Frustrating spins 1 on a singly bridged pair of tetrahedra

All 8 sites have spin s = 1. H = Σ J Sᵢ·Sⱼ over 13 bonds:
J = 3 on 1–3, 1–4, 2–3, 2–4, 5–8, 6–8, 7–8
J = 1 on 4–5
J = x on 1–2, 3–4, 5–6, 5–7, 6–7
As x rises from 0, bound the first point x* at which the ground state's total spin changes.

Bounds are rounded outwards (lower ones down, upper ones up), and the intercepts and slopes of the states' lines are rounded up. Percentages come from the printed bounds.

Write H = A + xB. For x ≤ 0, Lieb–Mattis applies to the sublattices {1,2,5,6,7} and {3,4,8}, of spins 5×1 = 5 and 3×1 = 3, so S = 2. Let E be the lowest energy with S = 2, and F that of the other 8 sectors. Certified diagonalization (<0.1 s) gives, at x = 0:
S | multiplets | energy ≥ | slope ⟨B⟩ ≤
0 | 91 | −25.099 | 1.199
1 | 232 | −27.985 | 3.814
2 | 280 | −30.297 | 4.963
3 | 238 | −26.947 | 4.973
4 | 154 | −20.681 | 4.980
5 | 76 | −11.805 | 4.970
The 3 sectors left out have energy ≥ −2.399.

Split B into solvable pieces, with S(…) summing spins:
  0.5 S(5,6,7)² ≥ 0
  S₁·S₂ ≥ −1×(1 + 1) = −2
  S₃·S₄ ≥ −1×(1 + 1) = −2
Subtract the squares' s(s+1) terms, 1.5×2 = 3. So B ≥ −2 − 2 − 3 = −7. By Weyl, F ≥ −27.985 − 7x while E's state at x = 0 gives E ≤ −30.296 + 4.963x, so x* ≥ 2.311/11.963 ≥ 0.193.

E and F are concave, so they lie above their chords and below their states' lines ⟨A⟩ + x⟨B⟩. The spin holds while one of E's lines is under F's chords, and has changed once one of F's lines is under E's chords. A coarse scan first finds the spin changed at x = 1.5, so start there.
x = 1.5: E ≥ −22.954 with line −30.007 + 4.703x, and F ≥ −24.353 (S = 0) with line −24.579 + 0.151x.
  −30.296 + 4.963x minus F's chord is −2.311 at 0 and 1.5015 at 1.5, so x* ≥ 1.5×2.311/3.8125 ≥ 0.90.
  −24.579 + 0.151x minus E's chord is 5.718 at 0 and −1.3985 at 1.5, so x* ≤ 1.5×5.718/7.1165 ≤ 1.21.
x = 1: E ≥ −25.362 with line −30.248 + 4.887x, and F ≥ −25.325 (S = 1) with line −27.436 + 2.112x.
  [0, 1] is safe: at worst, at 1, −25.361 < −25.325.
  −30.248 + 4.887x minus F's chord is −0.036 at 1 and 1.4355 at 1.5, so x* ≥ 1 + 0.5×0.036/1.4715 ≥ 1.0122.
  −27.436 + 2.112x minus E's chord is 0.038 at 1 and −1.314 at 1.5, so x* ≤ 1 + 0.5×0.038/1.352 ≤ 1.0141.

So 1.0122 ≤ x* ≤ 1.0141. The width is 0.19% of the lower end, and Weyl's bound reached 19% of that end. To first order in x, S = 0 would cross at (−25.099 + 30.297)/(4.963 − 1.199) ≈ 1.38. Classical spins start to cant near 1.00. Further diagonalization finds a ground state with S = 1 at x = 1.02; S = 0 at x = 1.5, 2, 3 and 5; S = 1 at x = 10.